Four electrons in a tilted lattice of three wells, in one dimension

Four electrons (ħ = m = 1) move in the continuum between hard walls at x = ±3, in the potential v(x) = −2 cos(πx) + 0.05x. They have the softened Coulomb repulsion w(r) = 1/√(r² + 1). E is the lowest singlet, and E′ the lowest triplet.

Bounds, including those on w, one-electron levels and Onsager's cost, are rounded outwards (lower ones down, upper ones up). Gaps and the percentage recovered come from the printed numbers.

The lowest one-electron levels are:
orbital | free wavenumber | energy to first order in v | certified at least
1 | (1/6)π | 0.137 + 0 | −0.294
2 | (1/3)π | 0.548 + 0 | −0.049
3 | (1/2)π | 1.234 − 1.000 | 0.172
4 | (2/3)π | 2.193 + 0 | 2.560
5 | (5/6)π | 3.427 + 0 | 3.612
6 | π | 4.935 + 0 | 4.868
Dropping w gives E ≥ −2 × 0.294 − 2 × 0.049 = −0.686, and w ≥ w(6) ≥ 0.164 for each of six pairs raises that to 0.298.

Onsager: w is positive definite, so the four electrons with countercharges 0.8, 1, 1 and 1.1 at −2.25, −1.5, 0.5 and 2 have energy ≥ 0, self-terms included. In place of their repulsion, v gains 0.8w(|x + 2.25|) + w(|x + 1.5|) + w(|x − 0.5|) + 1.1w(|x − 2|), at a cost of ½(4 + 0.8² + 1² + 1² + 1.1²)w(0) + 0.8w(0.75) + 1.1w(1.5) + w(2) + 0.8w(2.75) + 1.1w(3.5) + 0.88w(4.25) ≤ 6.400. The new levels give E ≥ 2 × 1.965 + 2 × 2.157 − 6.400 = 1.844, recovering 84% of w's effect (about 3.00).

A preliminary trial state gives E ≤ 2.32. Bazley's inequality w ≥ P[P(w + c)⁻¹P]⁻¹P − c holds for any projection P and shift c > 0. If P keeps the orbital products with energy under the cutoff 2.32 + 6c, all others stay at or above 2.32, and a finite matrix gives the bound. Projected singly, the pairs in the orbitals (1,1,2,2), even or odd under exchange, would trade means for harmonic means:
pair | number | ⟨w⟩ | 1/⟨1/(w + 0.2)⟩ − 0.2
(1,1) even | 1 | 0.673 | 0.602
(1,2) odd | 3 | 0.581 − 0.160 ≈ 0.421 | 0.393
(1,2) even | 1 | 0.581 + 0.160 ≈ 0.741 | 0.677
(2,2) even | 1 | 0.591 | 0.479
First order is about −0.686 + 0.673 + 3 × 0.421 + 0.741 + 0.591 ≈ 2.582. The cutoff 3.52 keeps 19 singlets and gives 2.298. The best trial state's main configurations in the first eight orbitals have these uncertified weights.
orbitals | energy | in that matrix's lowest state | in the best trial state
(1,1,2,2) | −2 × 0.294 − 2 × 0.049 = −0.686 | 0.6876 | 0.6862
(1,1,2,3) | −2 × 0.294 − 0.049 + 0.172 = −0.465 | 0.1923 | 0.1927
(1,2,2,3) | −0.294 − 2 × 0.049 + 0.172 = −0.220 | 0.1089 | 0.1093
(1,1,3,3) | −2 × 0.294 + 2 × 0.172 = −0.244 | 0.0067 | 0.0068
(2,2,3,3) | −2 × 0.049 + 2 × 0.172 = 0.246 | 0.0019 | 0.0020
(1,1,2,4) | −2 × 0.294 − 0.049 + 2.560 = 1.923 | 0.0010 | 0.0009
(1,1,2,6) | −2 × 0.294 − 0.049 + 4.868 = 4.231 | left out | 0.0004
all others | – | 0.0016 | 0.0017

Rayleigh–Ritz gives upper bounds, and gaps are relative to w's effect, 3.00.
c | cutoff | states | lower | upper | gap | time
0.2 | 3.52 | 19 | 2.298 | 2.316 | 0.60% | 30 ms
0.7 | 6.52 | 48 | 2.3083 | 2.3123 | 0.13% | 40 ms
1.5 | 11.32 | 138 | 2.31132 | 2.31168 | 0.012% | 50 ms
3 | 20.32 | 447 | 2.311597 | 2.311619 | 0.00073% | 0.14 s
5 | 32.32 | 1159 | 2.3116129 | 2.3116157 | 9.3×10⁻⁵% | 0.70 s
At the fixed cutoff 20.32, c = 0.15 gives 2.311529, c = 1.5 gives 2.311583, c = 3 gives 2.311597 and c = 3.3 gives only the omitted states' 20.32 − 6 × 3.3 = 0.52. Altogether 2.3116129 ≤ E ≤ 2.3116157.

The same method encloses the other states.
state | bound without w | main orbitals and weight | lower | upper | minus E
lowest triplet | −0.465 | (1,1,2,3), 89% | 2.483165 | 2.483183 | [0.1715493, 0.1715701]
lowest quintet | 2.389 | (1,2,3,4), over 99% | 5.2474779 | 5.2474793 | [2.9358622, 2.9358664]
The ratio of the quintet's excitation energy to the triplet's lies in [17.1117, 17.1139].

Other repulsions give:
w | E | E′ − E
0.1/√(r² + 1) | [−0.36303, −0.36301] | [0.19893, 0.19896]
0.25/√(r² + 1) | [0.10280, 0.10282] | [0.17991, 0.17995]
0.5/√(r² + 1) | [0.85298, 0.85300] | [0.16926, 0.16930]
1.5/√(r² + 1) | [3.74638, 3.74643] | [0.17742, 0.17751]